Magnetization steps of spins 1 on a centred wheel with 8 spokes

All 9 sites have spin s = 1. H = Σ J Sᵢ·Sⱼ over 16 bonds:
J = 1 on 1–2, 1–8, 1–9, 2–3, 2–9, 3–4, 3–9, 4–5, 4–9, 5–6, 5–9, 6–7, 6–9, 7–8, 7–9, 8–9
Bound the lowest energy E(S) of each total spin. With M the total Sᶻ, which M are provably the ground state's in H − hM?

Bounds on E(S) are rounded outwards (lower ones down, upper ones up). Gaps, steps and percentages come from the printed numbers.

The polarized state has E(9) = 16×1 = 16. A magnon Σ uᵢS⁻ᵢ lowers this by ε if εuᵢ = Σⱼ J sⱼ(uᵢ − uⱼ). Here Σⱼ J sⱼ is 3 on {1…8} and 8 on {9}, which leads to ε(ε − 3)²(ε − 5)(ε − 9)(ε² − 6ε + 7)² = 0. The largest ε is 9. With each spin split into 2s spins 1/2, magnons are bosons whose hard cores and SᶻSᶻ repulsion (J > 0) only raise the energy, so E(9 − k) ≥ 16 − 9k, and ε is the saturation field. A mode with this ε has u = 1 on {1…8} and −8 on {9}.

For S = 7, split H − 8M into solvable pieces and their symmetry images, whose minima add up to a lower bound. S(A) sums the spins on the sites A, and a ⊗ b → c gives the sizes of two spins and of their sum. M′ is a piece's own M:
  S₁·S₂ − 2M′ is least at 1 ⊗ 1 → 1: −1 − 2×1 = −3; likewise S₁·S₈, S₂·S₃, S₃·S₄, S₄·S₅, S₅·S₆, S₆·S₇ and S₇·S₈
  0.25 S₉·S(1,2,4,5) − M′ is least at 1 ⊗ 4 → 3: 0.25×(−5) − 1×3 = −4.25 [8 images]
Bonds in several pieces get their full J: 4×0.25 = 1 on 1–9 (and bonds equivalent by symmetry). The pieces' fields total 2×2 + 4×1 = 8 on 1…8; 8×1 = 8 on 9. The sum is −8×3 − 8×4.25 = −58, so at M = S, E(S) ≥ −58 + 8S.

A moment bound minimizes ⟨H⟩ requiring only ⟨O†O⟩ ≥ 0 for spin polynomials O of a given degree (at degree 3, scalars and vectors on connected sites), and that S² acts as S(S+1) in the moments used. From degree 2 it also uses two facts about a sector's lowest state: ⟨[H, Sᵢ·Sⱼ×Sₖ]⟩ = 0, and ⟨[O, [H, O]]⟩ ≥ 0 for O = Σ c Sᵢ·Sⱼ. At S = 7 the sizes are 5 (<0.1 s), 64 (<0.1 s) and 309 (0.5 s) moments. Certified bounds on E(S), with the pieces retuned for each S:
S | multiplets | magnons ≥ | pieces ≥ | degree 1 ≥ | degree 2 ≥ | degree 3 ≥ | trial ≤
8 | 8 | 7.000 | 6.285 | −5.501 | 6.999 | 6.999 | 7.000
7 | 36 | −2.000 | −2.000 | −8.792 | −1.001 | −1.001 | −0.999
6 | 111 | −11.000 | −6.500 | −11.583 | −4.240 | −4.005 | −3.999
5 | 258 | −20.000 | −9.800 | −13.873 | −6.981 | −6.745 | −6.701
4 | 468 | −29.000 | −13.000 | −15.663 | −9.216 | −8.981 | −8.917
3 | 672 | −38.000 | −16.000 | −16.950 | −10.937 | −10.716 | −10.638
2 | 750 | −47.000 | −17.334 | −17.733 | −12.134 | −11.945 | −11.875
1 | 603 | −56.000 | −18.000 | −18.001 | −12.790 | −12.647 | −12.596
0 | 232 | −65.000 | −18.000 | −17.501 | −12.891 | −12.774 | −12.743

Relative to the spectrum's width, about 16 + 12.743 = 28.743, the worst gaps to the trial energies are 182% for magnons (at S = 0), 19% for pieces (at S = 2), 43% for degree 1 (at S = 8), 1.0% for degree 2 (at S = 3) and 0.27% for degree 3 (at S = 3).

M = S is lowest wherever its trial energy − hS is below the lower bound − hS′ of every other spin S′. That proves these steps below saturation:
  M = 0 between h = 0 and −12.647 + 12.743 = 0.096
  M = 1 between h = −12.596 + 12.774 = 0.178 and −11.945 + 12.596 = 0.651
  M = 2 between h = −11.875 + 12.647 = 0.772 and −10.716 + 11.875 = 1.159
  M = 3 between h = −10.638 + 11.945 = 1.307 and −8.981 + 10.638 = 1.657
  M = 4 between h = −8.917 + 10.716 = 1.799 and −6.745 + 8.917 = 2.172
  M = 5 between h = −6.701 + 8.981 = 2.28 and −4.005 + 6.701 = 2.696
  M = 6 between h = −3.999 + 6.745 = 2.746 and −1.001 + 3.999 = 2.998
  M = 7 between h = −0.999 + 4.005 = 3.006 and 7 + 0.999 = 7.999
  M = 8 between h = 7 + 1.001 = 8.001 and 16 − 7 = 9
The widest of these, at 7/9 of the full M, spans 55% of the saturation field.